Frustrating spins 1 on a singly bridged pair of tetrahedra

All 8 sites have spin s = 1. H = Σ J Sᵢ·Sⱼ over 13 bonds:
J = 2 on 4–5
J = 1 on 1–2, 1–4, 2–3, 3–4, 5–6, 5–7, 6–8, 7–8
J = x on 1–3, 2–4, 5–8, 6–7
As x rises from 0, bound the first point x* at which the ground state's total spin changes.

Bounds are rounded outwards (lower ones down, upper ones up), and the intercepts and slopes of the states' lines are rounded up.

Write H = A + xB. For x ≤ 0, Lieb–Mattis applies to the sublattices {1,3,5,8} and {2,4,6,7}, of spins 4×1 = 4 and 4×1 = 4, so S = 0. Let E be the lowest energy with S = 0, and F that of the other 8 sectors. Certified diagonalization (<0.1 s) gives, at x = 0:
S | multiplets | energy ≥ | slope ⟨B⟩ ≤
0 | 91 | −13.679 | 3.795
1 | 232 | −13.183 | 3.750
2 | 280 | −11.972 | 3.759
3 | 238 | −10.163 | 3.694
The 5 sectors left out have energy ≥ −7.763.

Split B into solvable pieces:
  S₁·S₃ ≥ −1×(1 + 1) = −2; likewise S₆·S₇
  S₂·S₄ ≥ −1×(1 + 1) = −2; likewise S₅·S₈
So B ≥ −2×2 − 2×2 = −8. By Weyl, F ≥ −13.183 − 8x while E's state at x = 0 gives E ≤ −13.678 + 3.795x, so x* ≥ 0.495/11.795 ≥ 0.0419.

E and F are concave, so they lie above their chords and below their states' lines ⟨A⟩ + x⟨B⟩. The spin holds while one of E's lines is under F's chords, and has changed once one of F's lines is under E's chords.
x = 2: E ≥ −17.292 with line −2.285 − 7.502x, and F ≥ −16.274 (S = 1) with line −2.756 − 6.758x.
  −13.678 + 3.795x minus F's chord is −0.495 at 0 and 10.186 at 2, so x* ≥ 2×0.495/10.681 ≥ 0.092.
x = 1: E ≥ −10.001 with line −2.999 − 7x, and F ≥ −9.646 (S = 1) with line −5.502 − 4.142x.
  [0, 1] is safe: at worst, where two of E's lines meet at 10.679/10.795, −9.923 < −9.685.
  [1, 2] is safe: at worst, at 1, −9.999 < −9.646.

So S = 0 for every x up to 2, and x* is larger, if it exists. Classical spins start to cant near 1.00. Further diagonalization finds a ground state with S = 0 at x = 3, 5 and 10.